Cutting a C₁₁H₁₁ non-Kekulé triradical with one square into fragments: lower bounds in the Hubbard model

The molecule is C₁₁H₁₁, with the SMILES [CH2]C(=C)C(C1=CC=C1)=C([CH2])[CH2]. Its 11 carbons, numbered in that order, have one π orbital each, and the 11 bonds are 1–2–3, 4–5–6–7–8, 9–10, 2–4, 4–9, 5–8 and 9–11. The Hamiltonian is H = −t Σ hᵢⱼ + U Σ nᵢ↑nᵢ↓, where hᵢⱼ = Σσ (c†ᵢσ cⱼσ + h.c.) hops along a bond. Here t = 1 and U = 12, so energies are in units of t.

We bound E₀, the lowest energy of this finite lattice model with 11 π electrons, using interacting pieces of at most six atoms.

Bounds are rounded outwards (lower ones down, upper ones up). Gaps and percentages come from the printed numbers.

From above, the best determinant found, with Sᶻ = 3/2, gives −1.811 and a Lanczos vector of spin 3/2 over 213,444 determinants gives E₀ ≤ −2.351, with a hopping energy of −4.53. For a lower bound, put xᵢ = nᵢ − 1 and qᵢ = xᵢ²/2. Since Σxᵢ = 0, the on-site terms equal 12Σqᵢ. If H is cut into pieces, E₀ is at least the sum of their lowest eigenvalues, each taken over all electron numbers N and spins S (Anderson's bound).

Start with the squares with linking pieces. A linking piece is a bond that those rings miss, with its neighbours if that makes at most six. Each term is shared equally among those of the four pieces that contain it. Like pieces share a row.

piece | how many | N, S | energy ≥
−(h₁₂ + h₂₃) − (1/3)(h₂₄ + h₄₅ + h₄₉) + 12(q₁ + q₃) + 4(q₂ + q₄ + q₉) + 3q₅ | 2 | 6, 0 | −0.9121
−(1/3)(h₂₄ + h₄₅ + h₄₉) − (1/2)(h₅₆ + h₅₈) + 4(q₂ + q₄ + q₉) + 3q₅ + 6(q₆ + q₈) | 1 | 6, 0 | −0.5258
−(1/2)(h₅₆ + h₅₈) − (h₆₇ + h₇₈) + 3q₅ + 6(q₆ + q₈) + 12q₇ | 1 | 4, 0 | −0.9060

So E₀ ≥ −2×0.9121 − 0.5258 − 0.9060 = −3.2560. The pieces' ground states disagree: ⟨h₄₅⟩ is 0.32 in {2, 4, 5, 6, 8, 9} but 0.56 in {2, 4, 5, 9, 10, 11} (the symmetry-averaged trial state has 0.36), and ⟨q₂⟩ is 0.009 in {2, 4, 5, 9, 10, 11} but 0.042 in {1, 2, 3, 4, 5, 9} (the trial state has 0.025). Moving a little of a term to the piece where it contributes the higher energy raises the sum.

The next table tunes the shares, then adds a free-electron piece that spans the whole graph (its minimum is −Σ|one-electron levels|), and then lets overlapping pieces trade terms Sᵢ·Sⱼ, xᵢxⱼ and longer hops that cancel in the sum. A piece that lies inside a larger one is dropped.

pieces | how many | atoms in each | equal | tuned | free piece | trades | gap/hopping energy | seconds
bonds | 11 | 2 | −6.989 | −6.662 | −6.580 | −6.580 | 93% | 0.7
stars (an atom and its neighbours) | 7 | 3–4 | −3.582 | −2.728 | −2.728 | −2.658 | 6.8% | 2.7
connected triples | 15 | 3 | −4.182 | −3.505 | −3.505 | −3.457 | 24% | 3.8
squares with linking pieces | 4 | 4–6 | −3.256 | −2.512 | −2.512 | −2.447 | 2.1% | 25
connected sets of four | 19 | 4 | −4.202 | −2.596 | −2.596 | −2.511 | 3.5% | 9.4
bonds with all their neighbours | 4 | 5–6 | −3.259 | −2.440 | −2.440 | −2.414 | 1.4% | 31

For the bonds with all their neighbours, the three steps remove 90%, 0% and 3% of the equal shares' gap.

Here is a whole certificate on the bonds with all their neighbours, with the shares from the column “trades” rounded. One piece is left with no terms. Copies are images under the symmetries of H. A piece's slack is its mean in the symmetry-averaged trial state less its bound.

piece | copies | N, S | energy ≥ | slack
−(h₁₂ + h₂₃) − 0.85h₂₄ − 0.17h₄₅ − 0.15h₄₉ + 12(q₁ + q₃) + 11.92q₂ + 5.98q₄ + 0.1q₅ + 0.08q₉ − x₂x₄ + 0.11x₂x₅ + 0.91x₄x₅ + x₄x₉ − 0.1x₅x₉ + 0.04S₂·S₄ + 0.01(S₂·S₅ + S₅·S₉) − 0.04S₄·S₅ − 0.05S₄·S₉ | 2 | 6, 1 | −0.674 | 0.027
−0.01h₄₅ + 0.12q₄ + 0.06q₅ − 0.01(x₂x₅ + x₅x₉) + 0.03(x₄x₅ + x₄x₆ + x₄x₈) + 0.01(x₅x₆ + x₅x₈) + 0.01(S₂·S₄ + S₄·S₉) − 0.02(S₂·S₅ + S₅·S₉) + 0.03S₄·S₅ + 0.02(S₄·S₆ + S₄·S₈ + S₅·S₆ + S₅·S₈) | 1 | 6, 1 | −0.044 | 0.015
−0.65h₄₅ − (h₅₆ + h₅₈ + h₆₇ + h₇₈) − 0.08q₄ + 11.74q₅ + 12(q₆ + q₇ + q₈) − 1.85x₄x₅ − 0.03(x₄x₆ + x₄x₈) − 0.01(x₅x₆ + x₅x₈) + 0.05S₄·S₅ − 0.02(S₄·S₆ + S₄·S₈ + S₅·S₆ + S₅·S₈) | 1 | 4, 0 or 6, 0 | −1.046 | 0.017

So E₀ ≥ −2×0.674 − 0.044 − 1.046 = −2.438. The slacks of all copies add up to 0.086, which is this certificate's gap up to rounding, and 63% of that lies in the piece on {1, 2, 3, 4, 5, 9} and its image. The best entry in the table of all the cuts gives −2.414 ≤ E₀ ≤ −2.351.